Bounds from concavity in the t–Jz model on the zigzag ladder at n = 2/3

Spin-½ electrons move on an infinite one-dimensional lattice, and the operators c are projected so that no site is doubly occupied. The bonds are of two types:
  α (first neighbours): j–(j+1), with t = 1, Jz = 1.5
  β (second neighbours): j–(j+2), with t = 0.5, Jz = 0.38
Each site has four bonds.

  H = Σ_bonds [−t T_ij + Jz(Sᶻ_i Sᶻ_j − (1/4) n_i n_j)],

with T_ij = Σ_σ (c†_iσ c_jσ + h.c.), n_i = n_i↑ + n_i↓ and S_i the spin at i. There are n = 2/3 electrons per site, with any magnetization, and e is the ground-state energy per site. Let x = 0.5 be the hopping on the β bonds. What do energy bounds at other values of x prove about w = ⟨∂H/∂x⟩ per site, in any ground state at x = 0.5?

Bounds on e and w are rounded outwards (lower ones down, upper ones up). Gaps come from the printed numbers.

Here w = −⟨T_ij on β bonds⟩, averaged over equivalent terms. The ground state at x = 0.5 is a trial state at any other x, so e(x) ≤ e(0.5) + (x − 0.5)w. A lower bound at a larger x therefore limits w from below, and one at a smaller x from above.

Lower bounds come from Anderson's argument. In a symmetry-averaged state equivalent terms have equal means, so one cell of H − μ Σ n_i has the same mean as any cluster operator h with the same total coefficient for each type of term. That mean is at least the lowest level of h over all particle numbers. The coefficients are optimized on the sites 0 1 2 3 4, and then on 0 1 2 3 4 5 6 7 8, there with T_ij and S_i·S_j allowed on further pairs, in 10 s a point. Upper bounds are from matrix-product states of bond dimension up to 56. The gap between the two is given relative to the energy that the upper bound gains over uncorrelated sites, filled at random.

At x = 0.5, with sites numbered from 1 as listed, the coefficients on five sites, at μ = 0.376, round to
  h = −0.431(T_12 + T_45)/2 − 0.569(T_23 + T_34)/2 − 0.336(T_13 + T_35)/2 − 0.164 T_24 + 0.468(Sᶻ_1 Sᶻ_2 + Sᶻ_4 Sᶻ_5)/2 + 1.032(Sᶻ_2 Sᶻ_3 + Sᶻ_3 Sᶻ_4)/2 + 0.219(Sᶻ_1 Sᶻ_3 + Sᶻ_3 Sᶻ_5)/2 + 0.161 Sᶻ_2 Sᶻ_4 − 0.321(n_1 n_2 + n_4 n_5)/2 − 0.054(n_2 n_3 + n_3 n_4)/2 − 0.115(n_1 n_3 + n_3 n_5)/2 + 0.02 n_2 n_4 + 0.064(n_1 + n_5)/2 − 0.249(n_2 + n_4)/2 − 0.191 n_3.
With 0, 1, 2, … electrons the lowest levels are about 0.00, −0.77, −1.21, −1.297, −1.297, −1.13. The proved minimum gives e ≥ −1.2968 + 0.376 × 2/3 ≥ −1.0462. Keeping more decimals of the minimum gives −1.0461.

At x = 1, the coefficients on five sites, at μ = 0.83, round to
  h = −0.41(T_12 + T_45)/2 − 0.59(T_23 + T_34)/2 − 0.75(T_13 + T_35)/2 − 0.25 T_24 + 0.17(Sᶻ_1 Sᶻ_2 + Sᶻ_4 Sᶻ_5)/2 + 1.33(Sᶻ_2 Sᶻ_3 + Sᶻ_3 Sᶻ_4)/2 + 0.15(Sᶻ_1 Sᶻ_3 + Sᶻ_3 Sᶻ_5)/2 + 0.23 Sᶻ_2 Sᶻ_4 − 0.33(n_1 n_2 + n_4 n_5)/2 − 0.045(n_2 n_3 + n_3 n_4)/2 − 0.15(n_1 n_3 + n_3 n_5)/2 + 0.055 n_2 n_4 − 0.07(n_1 + n_5)/2 − 0.43(n_2 + n_4)/2 − 0.33 n_3.
The levels are about 0.00, −1.08, −1.72, −1.825, −1.826, −1.58. The proved minimum gives e ≥ −1.8265 + 0.83 × 2/3 ≥ −1.2732. A separate certificate, not shown, has less rounded coefficients, and its own minimum over all particle numbers gives −1.2720.

The table's other lower bounds, including all those on 9 sites, come from separate certificates that are not shown. Unless stated otherwise, what follows uses the better lower bound in each row.
x | lower bound, 5 sites | lower bound, 9 sites | upper bound | uncorrelated sites | gap
0 | −0.9019 | −0.8890 | – | – | –
0.125 | −0.9213 | −0.9043 | – | – | –
0.25 | −0.9556 | −0.9317 | −0.9171 | −0.2089 | 2.1%
0.375 | −0.9982 | −0.9674 | – | – | –
0.5 | −1.0461 | −1.0086 | −0.9838 | −0.2089 | 3.2%
0.75 | −1.1532 | −1.1020 | – | – | –
1 | −1.2720 | −1.2059 | −1.1613 | −0.2089 | 4.7%
1.5 | −1.5348 | −1.4356 | – | – | –
2 | −1.8212 | −1.6849 | – | – | –

The chords from x = 0.5 are:
  to 0: w ≤ (−0.9838 + 0.8890)/0.5 ≤ −0.189
  to 0.125: w ≤ (−0.9838 + 0.9043)/0.375 ≤ −0.212
  to 0.25: w ≤ (−0.9838 + 0.9317)/0.25 ≤ −0.208
  to 0.375: w ≤ (−0.9838 + 0.9674)/0.125 ≤ −0.131
  to 0.75: w ≥ (−1.1020 + 0.9838)/0.25 ≥ −0.473
  to 1: w ≥ (−1.2059 + 0.9838)/0.5 ≥ −0.445
  to 1.5: w ≥ (−1.4356 + 0.9838) ≥ −0.452
  to 2: w ≥ (−1.6849 + 0.9838)/1.5 ≥ −0.468
So −0.445 ≤ w ≤ −0.212, from x = 1 and 0.125. The trial state has −0.306 (uncertified). With five sites the range is −0.551 to −0.166. The short chord to 0.75 is not the best, and over so small a step the gap 0.0248 amounts to 0.099 in w.

At x = 0.25 the best chords go to 0.5 and 0: w ≥ (−1.0086 + 0.9171)/0.25 ≥ −0.366 and w ≤ (−0.9171 + 0.8890)/0.25 ≤ −0.112, against −0.220 in the trial state.
At x = 1 the best chords go to 2 and 0.375: w ≥ (−1.6849 + 1.1613) ≥ −0.524 and w ≤ (−1.1613 + 0.9674)/0.625 ≤ −0.310, against −0.394 in the trial state.
These two ranges overlap, so they do not prove that w changes at all. Concavity also fills in the table: e(0.625) is at least the average of −1.0086 and −1.1020, so at least −1.0553, and at most −0.9838 + 0.125 × (−0.212) ≤ −1.0103.